Casimir bounds for a Heisenberg magnet on an open chain of eight sites

Site i has spin sᵢ and spin vector Sᵢ (ħ = 1). Enclose the lowest eigenvalue E₀ of
  (a) H = 2S₁·S₂ + 3S₂·S₃ + 5S₃·S₄ + 3S₄·S₅ + 2S₅·S₆ + 5S₆·S₇ + 2S₇·S₈, with spin 1/2 on sites 1, 2, 3, 6, 7 and 8; 5/2 on sites 4 and 5
  (b) H = S₁·S₂ + S₂·S₃ + S₃·S₄ + S₄·S₅ + S₅·S₆ + S₆·S₇ + S₇·S₈, with all spins 1/2
  (c) H = S₁·S₂ + S₂·S₃ + S₃·S₄ + S₄·S₅ + S₅·S₆ + S₆·S₇ + S₇·S₈, with spin 3/2 on sites 1 and 8; 2 on sites 2, 3, 4, 5, 6 and 7
  (d) H = 2S₁·S₂ + 4S₂·S₃ + S₃·S₄ + 4S₄·S₅ + S₅·S₆ + 4S₆·S₇ + 2S₇·S₈, with all spins 1/2

Bounds are rounded outwards (lower ones down, upper ones up). Percentages come from the rounded numbers as printed.

(a) Giving each term its own lowest eigenvalue, E₀ ≥ −95/2. Larger blocks can do better, and the addition of angular momenta solves some of them.

If the spins of two groups of sites add up to p ≥ q, the scalar product of their spin vectors is at least −q(p + 1). Allowing stars (a site with some of its neighbours), write H as the sum of the left sides in
  S₁·S₂ ≥ −(1/2)·(3/2) = −3/4
  S₆·S₇ ≥ −3/4
  S₂·(S₁ + S₃) ≥ −(1/2)·2 = −1
  2S₃·(S₂ + S₄) ≥ −2·(1/2)·4 = −4
  3S₄·(S₃ + S₅) ≥ −3·(5/2)·4 = −30
  2S₆·(S₅ + S₇) ≥ −4
  2S₇·(S₆ + S₈) ≥ −2·(1/2)·2 = −2
The shared terms add up: 1 + 1 = 2 for S₁·S₂; 1 + 2 + 2 = 5 for S₆·S₇; 1 + 2 = 3 for S₂·S₃; 2 + 3 = 5 for S₃·S₄. So E₀ ≥ −85/2 = −42.5.

For an upper bound, take the state with
  S₃ + S₅ (spin 3) and S₄ + S₆ (spin 3) coupled to spin 0, with scalar product −12
  the singlets S₁·S₂ = S₇·S₈ = −3/4
In a group of sites at its largest spin p, Sᵢ acts as sᵢ/p times the group's spin, and an inner bond gives sᵢsⱼ. A bond between separate factors of the state gives ⟨Sᵢᶻ⟩⟨Sⱼᶻ⟩. This gives ⟨H⟩ = 2·(−3/4) + 5·(−5/3) + 3·(−25/3) + 2·(−5/3) + 2·(−3/4) = −119/3 ≤ −39.6666.

Hence −42.5 ≤ E₀ ≤ −39.6666, a gap of 7.1% of the trial energy's depth below the spectrum's mean (at 0). Numerically (uncertified) E₀ ≈ −41.1052, so the upper bound has 51% of the slack.

(b) Term by term, E₀ ≥ −21/4.

Allowing stars, write H as the sum of the left sides in
  S₁·S₂ ≥ −3/4
  S₃·(S₂ + S₄) ≥ −1
  S₅·(S₄ + S₆) ≥ −1
  S₇·(S₆ + S₈) ≥ −1
So E₀ ≥ −15/4 = −3.75.

For an upper bound, take 4a + 2b − c − d, where a = (1,2)(3,4)(5,6)(7,8), b = (1,2)(3,8)(4,5)(6,7), c = (1,2)(3,5)(4,7)(6,8), d = (1,4)(2,3)(5,6)(7,8) are products of singlets (↑↓ − ↓↑)/√2. Between two of them, Sᵢ·Sⱼ is −3/4 or 3/4 times the overlap if their bonds link i to j in an odd or even number of steps, and otherwise 0. So
  ⟨a|H|a⟩ = (3/4)(−1 − 1 − 1 − 1) = −3
  ⟨a|b⟩ = 1/4, ⟨a|H|b⟩ = (3/16)(−1 − 1 − 1 − 1 − 1 − 1) = −9/8
  ⟨a|c⟩ = 1/4, ⟨a|H|c⟩ = (3/16)(−1 − 1 + 1 − 1 + 1 − 1) = −3/8
  ⟨a|d⟩ = −1/2, ⟨a|H|d⟩ = (−3/8)(−1 − 1 − 1 − 1 − 1) = 15/8
  ⟨b|H|b⟩ = (3/4)(−1 − 1 − 1) = −9/4
  ⟨b|c⟩ = 1/4, ⟨b|H|c⟩ = (3/16)(−1 + 1 − 1 − 1 − 1 + 1) = −3/8
  ⟨b|d⟩ = −1/8, ⟨b|H|d⟩ = (−3/32)(−1 − 1 − 1 − 1 − 1 − 1 − 1) = 21/32
  ⟨c|H|c⟩ = (3/4)(−1) = −3/4
  ⟨c|d⟩ = −1/8, ⟨c|H|d⟩ = (−3/32)(−1 − 1 − 1 + 1 − 1 + 1 − 1) = 9/32
  ⟨d|H|d⟩ = (3/4)(−1 − 1 − 1) = −9/4
and ⟨H⟩ = [16·(−3) + 16·(−9/8) − 8·(−3/8) − 8·(15/8) + 4·(−9/4) − 4·(−3/8) − 4·(21/32) − 3/4 + 2·(9/32) − 9/4]/[16 + 16·(1/4) − 8·(1/4) − 8·(−1/2) + 4 − 4·(1/4) − 4·(−1/8) + 1 + 2·(−1/8) + 1] = −1449/436 ≤ −3.3233.

Hence −3.75 ≤ E₀ ≤ −3.3233, a gap of 13% of the trial energy's depth below the spectrum's mean (at 0). Numerically E₀ ≈ −3.3749, so the lower bound has 88% of the slack.

(c) Term by term, E₀ ≥ −39.

Allowing stars, write H as the sum of the left sides in
  S₁·S₂ ≥ −(3/2)·3 = −9/2
  S₃·(S₂ + S₄) ≥ −2·5 = −10
  S₅·(S₄ + S₆) ≥ −10
  S₇·(S₆ + S₈) ≥ −2·(9/2) = −9
So E₀ ≥ −67/2 = −33.5.

For an upper bound, take the state with
  S₂ + S₄ + S₆ + S₈ (spin 15/2) and S₁ + S₃ + S₅ + S₇ (spin 15/2) coupled to spin 0, with scalar product −255/4
This gives ⟨H⟩ = −17/5 − 68/15 − 68/15 − 68/15 − 68/15 − 68/15 − 17/5 = −442/15 ≤ −29.4666.

Hence −33.5 ≤ E₀ ≤ −29.4666, a gap of 14% of the trial energy's depth below the spectrum's mean (at 0).

(d) Term by term, E₀ ≥ −27/2.

Allowing stars, write H as the sum of the left sides in
  S₂·S₃ ≥ −(1/2)·(3/2) = −3/4
  4S₄·S₅ ≥ −4·(1/2)·(3/2) = −3
  S₆·S₇ ≥ −3/4
  2S₂·(S₁ + S₃) ≥ −2
  S₃·(S₂ + S₄) ≥ −1
  S₆·(S₅ + S₇) ≥ −1
  2S₇·(S₆ + S₈) ≥ −2
Here 1 + 2 + 1 = 4 for S₂·S₃; 1 + 1 + 2 = 4 for S₆·S₇. So E₀ ≥ −21/2 = −10.5.

For an upper bound, take −a + 2b − c, where a = (1,2)(3,8)(4,5)(6,7), b = (1,8)(2,3)(4,5)(6,7), c = (1,6)(2,3)(4,5)(7,8). Between two of them, Sᵢ·Sⱼ is −3/4 or 3/4 times the overlap if their bonds link i to j in an odd or even number of steps, and otherwise 0. So
  ⟨a|H|a⟩ = (3/4)(−2 − 4 − 4) = −15/2
  ⟨a|b⟩ = −1/2, ⟨a|H|b⟩ = (−3/8)(−2 − 4 − 4 − 4) = 21/4
  ⟨a|c⟩ = 1/4, ⟨a|H|c⟩ = (3/16)(−2 − 4 − 4 − 4 − 2) = −3
  ⟨b|H|b⟩ = (3/4)(−4 − 4 − 4) = −9
  ⟨b|c⟩ = −1/2, ⟨b|H|c⟩ = (−3/8)(−4 − 4 − 4 − 2) = 21/4
  ⟨c|H|c⟩ = (3/4)(−4 − 4 − 2) = −15/2
and ⟨H⟩ = [−15/2 − 4·(21/4) + 2·(−3) + 4·(−9) − 4·(21/4) − 15/2]/[1 − 4·(−1/2) + 2·(1/4) + 4 − 4·(−1/2) + 1] = −66/7 ≤ −9.4285.

Hence −10.5 ≤ E₀ ≤ −9.4285, a gap of 11% of the trial energy's depth below the spectrum's mean (at 0). Numerically E₀ ≈ −9.5336, so the lower bound has 90% of the slack.